Heat-bath dynamics of the paths of a 4-state Markov chain

A doubly infinite sequence of the letters a, b, c, d is a stationary Markov chain, whose transition matrix is [[3,1,0,2], [2,2,2,0], [2,1,2,1], [1,1,1,3]]/6. At rate 1 each site is redrawn given all the others. Bound the generator's gap Δ in equilibrium.

All bounds are rounded outwards (lower ones down, upper ones up). The percentage width comes from the printed bounds.

Minus the generator is H = Σhᵢ, with projectors hᵢ = 1 − (conditional average over site i). In each context, with a dot for that site, the odds of a:b:c:d are
9:2:0:2 in a·a
3:2:0:2 in a·b
0:1:0:1 in a·c
1:0:0:1 in a·d
3:2:2:0 in b·a
1:2:1:0 in b·b
0:1:1:0 in b·c
2:0:1:0 in b·d
6:2:4:1 in c·a
2:2:2:1 in c·b
0:2:4:1 in c·c
4:0:2:3 in c·d
3:2:2:3 in d·a
1:2:1:3 in d·b
0:2:2:3 in d·c
2:0:1:9 in d·d
The moves connect all fillings of 2 or more sites, so only constants are invariant.

Path coupling gives Δ ≥ κ if a one-site difference between two copies always heals faster, by κ, than it spreads. The same update rule extends to forbidden configurations, so the copies may pass through those. The difference heals at rate 1, and spreads at the total variation by which it shifts a neighbour's law. When the site beyond is a, b, c, d, that is:
difference | left | right | worst total
a/b | 24/91, 3/14, 18/91, 3/14 | 38/91, 13/28, 1/2, 1/2 | 139/182
a/c | 9/13, 3/7, 6/13, 3/10 | 4/13, 2/7, 4/7, 2/9 | 115/91
a/d | 9/26, 2/7, 10/39, 9/20 | 51/130, 2/7, 2/7, 1/3 | 219/260
b/c | 3/7, 1/4, 2/7, 1/7 | 12/91, 3/14, 3/14, 1/3 | 16/21
b/d | 2/7, 1/2, 22/63, 29/84 | 3/10, 3/7, 3/7, 3/4 | 5/4
c/d | 1/2, 2/3, 40/63, 41/84 | 7/26, 2/7, 2/7, 5/12 | 13/12
So κ = 1 − 115/91 = −24/91, which fails.

On 2 free sites (in parentheses) between fixed ones, the slowest blocks of H are
a(ab,ad,bb,bc,db,dc,dd)c: [[15,−7,−4,0,−4,0,0], [−7,14,0,0,0,0,−7], [−6,0,17,−7,−4,0,0], [0,0,−7,14,0,−7,0], [−6,0,−4,0,20,−4,−6], [0,0,0,−7,−4,17,−6], [0,−7,0,0,−4,−4,15]]/14, eigenvalues 0, 1/2, 11/14, 17/14, 3/2, …
b(ab,ad,bb,bc,cb,cc,cd)c: [[105,−42,−42,0,−21,0,0], [−42,70,0,0,0,0,−28], [−21,0,84,−42,−21,0,0], [0,0,−42,84,0,−42,0], [−21,0,−42,0,123,−48,−12], [0,0,0,−42,−24,78,−12], [0,−56,0,0,−24,−48,128]]/84, characteristic polynomial x(x − 2)²(28x² − 56x + 19)(24x² − 48x + 23), eigenvalues 0, (14 − 3√7)/14, (12 − √6)/12, (12 + √6)/12, (14 + 3√7)/14, …
c(10 fillings, from ab)c: eigenvalues 0, 0.480, 0.789, 1, 1.21, …
d(10 fillings, from aa)d: characteristic polynomial x(x − 1)(x − 2)⁴(2880x⁴ − 11520x³ + 16444x² − 9848x + 2079), eigenvalues 0, 0.511, 0.775, 1, 1.23, …

A short certificate, checked exactly, is M = {h₁,h₂} + ΣᵢΣ_P aᵢ(P) Pᵢ ≥ 0, where h = ΣP, with one projector P for each context:
context | a₁, a₂ | 1 − Σa
a·a | 0.75, 0.15 | 0.1
a·b, b·a | 0.55, 0.35 | 0.1
a·c, c·c | 0.1, 0.8 | 0.1
a·d | 0.3, 0.6 | 0.1
b·b | 0.6, 0.3 | 0.1
b·c, d·d | 0.2, 0.7 | 0.1
b·d | 0.7, 0.2 | 0.1
c·a, c·b, d·a | 0.5, 0.4 | 0.1
c·d, d·c | 0.35, 0.55 | 0.1
d·b | 0.4, 0.5 | 0.1
The anticommutators have total weight 1 at distance 1, as in H², and farther terms commute and have products ≥ 0. So the translates of M add up to at most H² − 0.1H, and Δ ≥ 0.1.

The transfer matrix on a, b, c, d is [[3,1,0,2], [2,2,2,0], [2,1,2,1], [1,1,1,3]]/6. From (6x − 1)(x − 1)(12x² − 6x + 1) = 0 its top eigenvalue is 1, with left vector (12, 7, 6, 10) and right (1, 1, 1, 1). So P(aa) = 6/35, P(ab) = 2/35, P(ad) = 4/35, P(ba) = 1/15, P(bb) = 1/15, P(bc) = 1/15, P(ca) = 2/35, P(cb) = 1/35, P(cc) = 2/35, P(cd) = 1/35, P(da) = 1/21, P(db) = 1/21, P(dc) = 1/21, P(dd) = 1/7.

Upper bounds. A test function Σₓe^(ikx)uₓ gives Δ ≤ f/S, its Dirichlet form over its variance, per site. Below, [w] is 1 where the string w occurs and 0 elsewhere. For u = [d] at k = 0, f sums probability × rate × |change|² over one direction of each move that contributes: (d→b)b 1/21 × 2/7 × 1; a(d→a)a 2/105 × 9/13 × 1; a(d→a)b 2/105 × 3/7 × 1; a(d→a)d 2/35 × 1/2 × 1; a(d→b)a 2/105 × 2/13 × 1; a(d→b)c 2/105 × 1/2 × 1; c(d→a)a 1/210 × 6/13 × 1; c(d→a)b 1/210 × 2/7 × 1; c(d→a)d 1/70 × 4/9 × 1; c(d→b)a 1/210 × 2/13 × 1; c(d→b)c 1/210 × 2/7 × 1; c(d→c)a 1/210 × 4/13 × 1; c(d→c)b 1/210 × 2/7 × 1; c(d→c)c 1/210 × 4/7 × 1; c(d→c)d 1/70 × 2/9 × 1; d(d→a)a 1/42 × 3/10 × 1; d(d→a)b 1/42 × 1/7 × 1; d(d→a)d 1/14 × 1/6 × 1; d(d→b)a 1/42 × 1/5 × 1; d(d→b)c 1/42 × 2/7 × 1; d(d→c)a 1/42 × 1/5 × 1; d(d→c)b 1/42 × 1/7 × 1; d(d→c)c 1/42 × 2/7 × 1; d(d→c)d 1/14 × 1/12 × 1. S is the Fourier sum of the covariances at all distances. The best few distinct bounds from each length of string, with k the best multiple of π/2 or π/3 for each u:
u | mean | covariance at distance 0, 1, … | k | S | f | Δ ≤
[d] | 2/7 | 10/49, 3/49, 2/147 | 0 | 122/343 | 0.1516 | 0.427
[a] − [c] | 6/35 | 594/1225, 174/1225, 34/1225 | 0 | 0.8216 | 0.3773 | 0.460
[b] − [d] | −3/35 | 586/1225, 568/3675, 479/11025 | 0 | 0.896 | 0.365 | 0.408
[c] − [d] | −4/35 | 544/1225, 407/3675, 377/22050 | 0 | 0.6917 | 0.3273 | 0.474
[aa] | 6/35 | 174/1225, 69/1225, 33/2450 | 0 | 0.2828 | 0.2015 | 0.713
[dd] | 1/7 | 6/49, 5/98, 3/196 | 0 | 90/343 | 451/2940 | 0.585
Optimizing u on 2, 3, 4, 5 sites (10, 34, 116, 396 parameters, 1 s) gives Δ ≤ 0.353, 0.349, 0.348, 0.348 at k = π/8, 7π/48, 7π/48, 7π/48.

Lower bounds. Let εₘ be the least nonzero level of m consecutive terms with the worst fixed boundary. Terms more than 1 apart commute, so their products are ≥ 0, and ‖h‖ ≤ 1. Squaring the block and adding its translates, as Knabe did, then gives Δ ≥ (mεₘ − 1)/(m − 1). Gosset and Mozgunov's weights j(m + 1 − j) on the terms give (25/21)(ε₄ − 1/5) at m = 4. More flexibly, a semidefinite program makes Σᵢⱼhᵢhⱼ/(m − |i − j|) − γΣhᵢ/m + Y⊗1 − 1⊗Y ≥ 0 on the block, where Y acts on the excited states of m − 1 terms, within each class of strings that they connect. Over all translates Y cancels and only distant products are missing, so H² ≥ γH and Δ ≥ γ.
m | largest matrix | εₘ ≥ | that boundary | Knabe | Gosset–Mozgunov | unknowns in Y | γ | seconds
2 | 14 | 0.4330 | b…c | none | none | 52 | 0.269 | 0.1
3 | 48 | 0.3565 | b…c | 0.0347 | 0.0784 | 808 | 0.335 | 0.7
4 | 164 | 0.3429 | b…c | 0.123 | 0.170 | – | not run | 0.1

What mattered at m = 3. Each version of that inequality is limited by a worst block state (uncertified), whose products at distance 0, 1, … add up to about the best γ, in units of its energy. With Y = 0 it has 22, 50, 28% of its energy on successive terms, whereas Y forces equal shares.
version | % of its energy in the leading contexts | products by distance | γ
Y = 0 | b·b: 19, c·c: 17, a·c: 11, c·b: 11, the rest: 42 | 1.0000, −0.9658, 0.0024 | 0.0366
no products beyond distance 1 | d·a: 13, d·d: 13, a·a: 10, d·c: 7, the rest: 57 | 1.000, −0.709 | 0.291
full | d·a: 10, a·a: 9, d·d: 9, d·c: 9, the rest: 63 | 1.000, −0.677, 0.012 | 0.335

So 0.335 ≤ Δ ≤ 0.348, a width of 3.7% of the upper bound.